Seven quantum particles joined as a network of 11 bonds: bounds from springs

Seven distinguishable particles of mass 1 move in the two-dimensional continuum at zero total momentum. They are bonded along 12, 13, 23, 24, 25, 34, 35, 36, 37, 45, 67, and H = Σpᵢ²/2mᵢ + Σ_bonds v(r), with ħ = 1. Bound the ground-state energy E for v = −1/r and v = r.

Bounds are rounded outwards (lower ones down, upper ones up), and the constants in their formulas in the safe direction; error margins can move even an exact value by one in its last digit. Percentages come from the printed numbers.

If the kinetic energy is at least Σap², with each p conjugate to its bond, then E is at least the sum of the lowest levels e(a) of ap² + v. The naive split divides each particle's 1/2m equally among its bonds. Any springs kr²/2 on the bonds give a split that wastes nothing: if their ground state has ⟨r²⟩ = D on a bond, then a = kD²/2 and p = Σₗ⟨rₗ·r⟩pₗ/⟨r²⟩ (optimized Hall–Post). In the tables D, a and e are rounded down in turn, and sums count each bond of a row. For k = 1 the normal modes' z = ω² solve (z − 1)(z − 2)(z − 3)(z − 4)(z − 5)(z − 7) = 0, and are 1, 2, 3, 4, 5, 7, so Σω = ΣD ≈ 11.03.
bonds | naive a | D | a
12 | 1/4 + 1/8 = 3/8 | 1.067689 | 0.569979
13 | 1/4 + 1/12 = 1/3 | 1.032964 | 0.533507
23 | 1/8 + 1/12 = 5/24 | 0.859702 | 0.369543
24, 25 | 1/8 + 1/6 = 7/24 | 0.964135 | 0.464778
34, 35 | 1/12 + 1/6 = 1/4 | 0.929410 | 0.431901
36, 37 | 1/12 + 1/4 = 1/3 | 1.062967 | 0.564949
45 | 1/6 + 1/6 = 1/3 | 0.999999 | 0.499999
67 | 1/4 + 1/4 = 1/2 | 1.154700 | 0.666666

For v = −1/r, scaling gives e(a) = −1/a. The best springs obey k ∝ 1/D^(3/2), solved by iteration (0.07 s) and rounded.
bond | naive e | e at k = 1 | tuned k | D | a | e
12 | −2.667 | −1.755 | 0.6 | 1.3199 | 0.5226 | −1.914
13 | −3.000 | −1.875 | 0.62 | 1.2822 | 0.5096 | −1.963
23 | −4.800 | −2.707 | 1 | 0.9353 | 0.4373 | −2.287
24 (×2) | −3.429 | −2.152 | 0.84 | 1.0516 | 0.4644 | −2.154
34 (×2) | −4.000 | −2.316 | 0.89 | 1.0132 | 0.4568 | −2.190
36 (×2) | −3.000 | −1.771 | 0.47 | 1.5475 | 0.5627 | −1.778
45 | −3.000 | −2.001 | 0.78 | 1.1026 | 0.4741 | −2.110
67 | −2.000 | −1.501 | 0.37 | 1.8181 | 0.6115 | −1.636
Summing over bonds gives E ≥ −36.325 (naive), −22.317 (k = 1) and −22.154 (tuned k). Parabolas α + 1.49 kr²/2 that touch v lie above it, so envelope theory gives Σα + Σω ≤ −16.619 + 9.081 × √1.49, and E ≤ −5.534. A Gaussian with variances sD has ⟨H⟩ ≤ 2.2701/s − 12.566/√s, so E ≤ −17.389 at s = 0.131. Write it as exp(−ρ²/4s). Any function of this hyperradius ρ sees at most −0.75670∇² − 40.741/ρ in 12 dimensions, the operator that reproduces those terms, so E ≤ −18.128.
Thus −22.154 ≤ E ≤ −18.128. Relative to the best upper bound, the three splits fall short by 100%, 23% and 22%, and the envelope misses by 69%. Tuning the springs closes 4% of the gap left at k = 1.

For v = r, scaling gives e(a) ≥ 1.73721 a^(1/3). The best springs obey k ∝ 1/√D, solved by iteration (0.05 s) and rounded.
bond | naive e | e at k = 1 | tuned k | D | a | e
12 | 1.252 | 1.44036 | 0.89 | 1.121335 | 0.559539 | 1.43151
13 | 1.204 | 1.40896 | 0.9 | 1.083901 | 0.528678 | 1.40469
23 | 1.029 | 1.24663 | 1 | 0.879900 | 0.387112 | 1.26608
24 (×2) | 1.152 | 1.34565 | 0.94 | 0.992788 | 0.463245 | 1.34417
34 (×2) | 1.094 | 1.31314 | 0.96 | 0.954498 | 0.437311 | 1.31860
36 (×2) | 1.204 | 1.43611 | 0.88 | 1.134288 | 0.566108 | 1.43709
45 | 1.204 | 1.37882 | 0.92 | 1.034175 | 0.491978 | 1.37141
67 | 1.378 | 1.51759 | 0.84 | 1.249999 | 0.656248 | 1.50964
Summing over bonds gives E ≥ 12.967 (naive), 15.18216 (k = 1) and 15.18305 (tuned k). Parabolas α + 1.09 kr²/2 that touch v lie above it, so envelope theory gives Σα + Σω ≤ 5.503 + 10.551 × √1.09, and E ≤ 16.519. A Gaussian with variances sD has ⟨H⟩ ≤ 2.6376/s + 14.100 √s, so E ≤ 15.240 at s = 0.519. Functions of its hyperradius see at most −0.87920∇² + 4.1560 ρ in 12 dimensions, so E ≤ 15.227.
Thus 15.18305 ≤ E ≤ 15.227. Relative to the best upper bound, the three splits fall short by 15%, 0.29% and 0.29%, and the envelope misses by 8.5%. Tuning the springs closes 2% of the gap left at k = 1.